Temple's bound by hand for the lowest S level of charges −3, −1, +10 with masses 3, 1, 27

Particles 1, 2 and 3 have charges −3, −1, +10 and masses 3, 1, 27, and move in continuous space. With ħ = 1,
H = p₁²/6 + p₂²/2 + p₃²/54 − 30/r₁ − 10/r₂ + 3/r₁₂,
where r₁ and r₂ are measured from particle 3 and p₃ = −p₁ − p₂.
The S sector has L = 0 and even parity. Its continuum starts at E∞ = −1215, the 1s energy of the pair (1, 3), whose reduced mass is 2.7. Enclose its lowest level E₁ with a single exponential, relative to the binding energy B = E∞ − E₁.

Bounds are rounded outwards (lower ones down, upper ones up). Gaps and the final percentages come from the printed numbers.

Removing the recoil. Particle 3's kinetic energy and a share of particle 1's attraction form a hydrogenic problem, so p₃²/54 − 3/r₁ ≥ −27 × 3²/2. That leaves an atom with a fixed centre:
H ≥ H′ = p₁²/6 + p₂²/2 − 27/r₁ − 10/r₂ + 3/r₁₂ − 121.5

The next level. Removing the positive term 3/r₁₂ lowers the first levels to −1265 (1s1s), −1227.5 (1s2s) and −1220.55… (1s3s). On 1s1s and 1s2s, r₁₂ has the matrix D ≈ [0.1515, −0.05556; −0.05556, 0.6004], and by Cauchy–Schwarz 1/r₁₂ is at least the operator that is D⁻¹ on them and 0 elsewhere (Bazley's projection). Adding 3D⁻¹ to their energies gives [−1244.50, 1.90; 1.90, −1222.33], with eigenvalues −1244.66 and −1222.17. 1s3s and the higher states stay put, so, rounding down, E₂ ≥ −1222.2. With no level in between, (H − E₁)(H + 1222.2) ≥ 0, which is Temple's E₁ ≥ ⟨H⟩ − σ²/(−1222.2 − ⟨H⟩) for a state with ⟨H⟩ < −1222.2 and variance σ².

An uncorrelated function. Take φ = exp(−81r₁ − 6.5r₂), with θᵢ the angle at particle i:
Hφ/φ = −66793/54 − 88/(27r₂) + 3/r₁₂ − 19.5 cos θ₃.
Here ⟨1/r₂⟩ = 6.5, ⟨1/r₁₂⟩ ≈ 6.4309 and ⟨cos θ₃⟩ = 0, so ⟨H⟩ ≈ −1236.907 − 21.185 + 19.293 = −1238.799, which rounds up to −1238.79. Also ⟨1/r₁₂²⟩ ≈ 80.552, ⟨1/r₂²⟩ = 84.5, ⟨1/(r₂r₁₂)⟩ ≈ 75.317, ⟨cos² θ₃⟩ = 1/3 and ⟨cos θ₃/r₁₂⟩ ≈ 0.41378. The covariances of 1/r₂, 1/r₁₂ and cos θ₃ are
[42.250, 33.516, 0; 33.516, 39.196, 0.41378; 0, 0.41378, 0.33333].
Weighted by the coefficients in Hφ/φ, the diagonal gives 448.8 + 352.8 + 126.7 and the cross terms −703.8, so σ² ≈ 224.5. Subtracting 224.5/16.59 gives −1252.33 ≤ E₁ ≤ −1238.79.

A correlated function. Take φ = exp(−81r₁ − 6r₂ − 0.35r₁₂):
Hφ/φ ≈ −1233.748 − 34/(9r₂) + 52/(15r₁₂) − 9.45 cos θ₁ − 2.1 cos θ₂ − 18 cos θ₃.
Here ⟨1/r₂⟩ ≈ 6.3464, ⟨1/r₁₂⟩ ≈ 6.2889, ⟨cos θ₁⟩ ≈ 0.073320, ⟨cos θ₂⟩ ≈ 0.98982 and ⟨cos θ₃⟩ ≈ 0.0042770, so ⟨H⟩ ≈ −1233.748 − 23.975 + 21.802 − 0.693 − 2.079 − 0.077 = −1238.77. The covariances of 1/r₂, 1/r₁₂, cos θ₁, cos θ₂ and cos θ₃ are
[40.2, 32.2, 0.397, −0.166, −7.16e-4; 32.2, 37.7, −0.0117, −0.158, 0.397; 0.397, −0.0117, 0.332, −0.00195, −0.327; −0.166, −0.158, −0.00195, 0.00220, −0.00205; −7.16e-4, 0.397, −0.327, −0.00205, 0.333].
Weighted by the coefficients in Hφ/φ, the diagonal gives 573.7 + 453.1 + 29.6 + 0.010 + 107.9 and the cross terms −975.7, so σ² ≈ 188.6. Subtracting 188.6/16.57 gives −1250.16 ≤ E₁ ≤ −1238.77.

For scale, a separate calculation with 111 Hylleraas terms gives −1238.9354 ≤ E₁ ≤ −1238.9325, whose upper end gives B ≈ 23.9. These are several choices of exp(−αr₁ − βr₂ + γr₁₂), some tuned on a coarse grid:
choice | α, β, γ | E₁ ≤ | σ² | E₁ ≥ | gap/B
hydrogenic | 81, 9.6428…, 0 | −1234.90 | 871 | −1303.5 | 2.9
tuned for ⟨H⟩ at γ = 0 | 81, 7, 0 | −1238.84 | 232.9 | −1252.84 | 0.59
tuned for Temple at γ = 0 | 81, 6.5, 0 | −1238.79 | 224.5 | −1252.33 | 0.57
tuned for ⟨H⟩ | 81, 7, 0 | −1238.84 | 232.9 | −1252.84 | 0.59
tuned for Temple | 81, 6, −0.35 | −1238.77 | 188.6 | −1250.16 | 0.48
exact cusps | 81, 9.6428…, 2.25 | −1237.256 | 2630 | −1412 | 7.3

One more term, ψ = (1 + t f) exp(−81r₁ − 6r₂ − 0.35r₁₂), with t chosen for the lower bound:
f | t | E₁ ≤ | σ² | E₁ ≥ | gap/B
r₁r₂ cos θ₃ | 0.72 | −1238.776 | 176.8 | −1249.45 | 0.45
r₂² | 9 | −1233.92 | 139.9 | −1245.86 | 0.50
The table leaves out f = r₁₂, r₁₂², (r₁ − r₂)², r₁r₂, r₁, r₂ and (r₁₂ − r₂), each of which removes under 3% of the lower bound's error. For f = r₂², in Lehmann's form, E₁ ≥ −1222.2 + ‖(H + 1222.2)ψ‖²/⟨ψ|H + 1222.2|ψ⟩ ≈ −1222.2 − (463.2 + 37.14t + 2.004t²)/(16.57 + 2.238t + 0.04759t²), which at t = 9 is at least −1245.86.

Measured from −1238.9325, that function's upper bound is 21% of B higher and its lower bound 29% lower, against 110% without repulsion. Bazley's small matrix itself gives E₁ ≥ −1244.7, which is 24% lower, and so beats every Temple bound from these one- and two-term functions.